A correlation in the three-state Potts antiferromagnet on the bow-tie lattice

The infinite bow-tie lattice has sites A and B in each cell (x,y). The bonds are A–A(1,0), A–B, A–B(−1,0), A–B(0,−1), A–B(−1,−1) and their translates, where a bare letter means cell 0. Each site has one of the colours a, b, c, and δᵢⱼ is 1 for equal colours and 0 otherwise. The Boltzmann weight has a factor (2/3)^δᵢⱼ for each bond. Bound ⟨δᵢⱼ⟩ on sites A and B(−1,0), averaged over the lattice's symmetries, in any periodic Gibbs state.

Bounds are rounded outwards (lower ones down, upper ones up), and the gaps between them come from the printed numbers.

Averaging over lattice symmetries and permuting the colours keeps a state Gibbs. In a Gibbs state any finite set of free sites has Boltzmann probabilities given its boundary (the Dobrushin–Lanford–Ruelle equations), but the boundary's distribution is unknown. So any quantity's average lies between its least and greatest conditional mean, and terms that average to zero by symmetry may be added to it first. The tables give these conditional means, with one boundary state for each distinct row of means, and in each ⟨X⟩ is the wanted average.

Let site 0 = B be free, with the boundary 1 = A, 2 = A(1,0), 3 = A(0,1), 4 = A(1,1). Take X = (δ₀₁ + δ₀₂ + δ₀₃ + δ₀₄)/4.
boundary | odds a:b:c | X
aaaa | 16:81:81 | 8/89
aaab | 8:18:27 | 21/106
aabb | 4:4:9 | 4/17
aabc | 2:3:3 | 5/16
X is least at aaaa, so ⟨X⟩ ≥ 8/89. X is greatest at aabc, so ⟨X⟩ ≤ 5/16.

Let site 0 = A be free, with the boundary 1 = A(1,0), 2 = A(−1,0), 3 = B, 4 = B(−1,0), 5 = B(0,−1), 6 = B(−1,−1). Take X = (δ₀₃ + δ₀₄ + δ₀₅ + δ₀₆)/4 and Y = (δ₁₃ + δ₁₅ + δ₂₄ + δ₂₆)/4. By symmetry ⟨X⟩ = ⟨Y⟩.
boundary | odds a:b:c | X | Y | X − (1/10)(X − Y)
aaaaaa | 64:729:729 | 32/761 | 1 | 0.138
aaaaab | 32:162:243 | 129/874 | 3/4 | 0.208
aaaabb | 16:36:81 | 26/133 | 1/2 | 0.226
aaaabc | 8:27:27 | 35/124 | 1/2 | 0.304
aaabbb | 8:8:27 | 8/43 | 1/4 | 0.192
aaabbc | 4:6:9 | 25/76 | 1/4 | 0.321
aabbbb | 36:16:81 | 16/133 | 0 | 72/665
aabbbc | 6:4:9 | 21/76 | 0 | 0.249
aabbcc | 1:1:1 | 1/3 | 0 | 0.300
abaaaa | 32:162:243 | 32/437 | 1/2 | 0.116
abaaab | 16:36:81 | 3/19 | 3/4 | 0.217
abaaac | 8:27:27 | 51/248 | 1/2 | 0.235
abaaba | 16:36:81 | 3/19 | 1/4 | 0.167
abaabb | 8:8:27 | 8/43 | 1/2 | 0.217
abaabc | 4:6:9 | 23/76 | 1/4 | 0.297
abaaca | 8:27:27 | 51/248 | 1/4 | 0.210
abaacb | 4:6:9 | 23/76 | 1/2 | 0.322
abaacc | 4:9:6 | 5/19 | 1/4 | 0.262
ababab | 8:8:27 | 8/43 | 1 | 0.267
ababac | 4:6:9 | 23/76 | 3/4 | 0.347
ababcc | 1:1:1 | 1/3 | 1/2 | 0.350
abacac | 4:9:6 | 5/19 | 1/2 | 0.287
abacbc | 1:1:1 | 1/3 | 1/4 | 0.325
abaccc | 6:9:4 | 9/38 | 1/4 | 0.238
abbaba | 8:8:27 | 8/43 | 0 | 0.167
abbabc | 6:4:9 | 23/76 | 0 | 0.272
abbcbc | 9:4:6 | 5/19 | 0 | 0.237
abbccc | 9:6:4 | 9/38 | 0 | 0.213
abcccc | 27:27:8 | 4/31 | 0 | 0.116
X − (1/10)(X − Y) is least at aabbbb, so ⟨X⟩ ≥ 72/665. X is greatest at aabbcc, ababcc and abacbc, so ⟨X⟩ ≤ 1/3.

Using every such identity gives a linear program for the boundary states' probabilities. Each row below adds one set of free sites, which replaces any that it contains. Gaps are relative to |⟨δᵢⱼ⟩ − 1/3|, the distance from random states, which is 0.0767 at the last row's midpoint.
region added | unknowns | ⟨δᵢⱼ⟩ ≥ | ⟨δᵢⱼ⟩ ≤ | gap | time
each single site | 52 | 0.177 | 0.313 | 177% | 0.02 s
B(−1,−1), A | 365 | 0.244 | 0.272 | 37% | 0.2 s
A, A(1,0) | 679 | 0.245 | 0.270 | 33% | 0.7 s
B(−1,−1), B(0,−1), A | 510 | 0.246 | 0.270 | 31% | 0.2 s
B(−1,−1), B(−1,0), A | 1,084 | 0.251 | 0.264 | 17% | 3 s
B(−1,0), A, B, A(0,1) | 1,202 | 0.252 | 0.263 | 14% | 3 s
B(−1,−1), B(0,−1), B(−1,0), A, B | 942 | 0.2524 | 0.2608 | 11% | 3 s

In row 2, the range is [0.202, 0.323] from one region and its own symmetries alone, the same with identities between single sites and [0.239, 0.277] with those between pairs. The largest shifts, in total variation, that each neighbour alone can cause in a site's distribution sum to as much as 6×81/437 ≈ 1.11, so Dobrushin's criterion does not apply. With the weight (2/3)^(δᵢⱼ) changed to w^(δᵢⱼ), row 2 gives [0.115, 0.209] at w = 1/3, [0.189, 0.242] at w = 1/2, [0.283, 0.296] at w = 4/5 and [0.303, 0.309] at w = 7/8.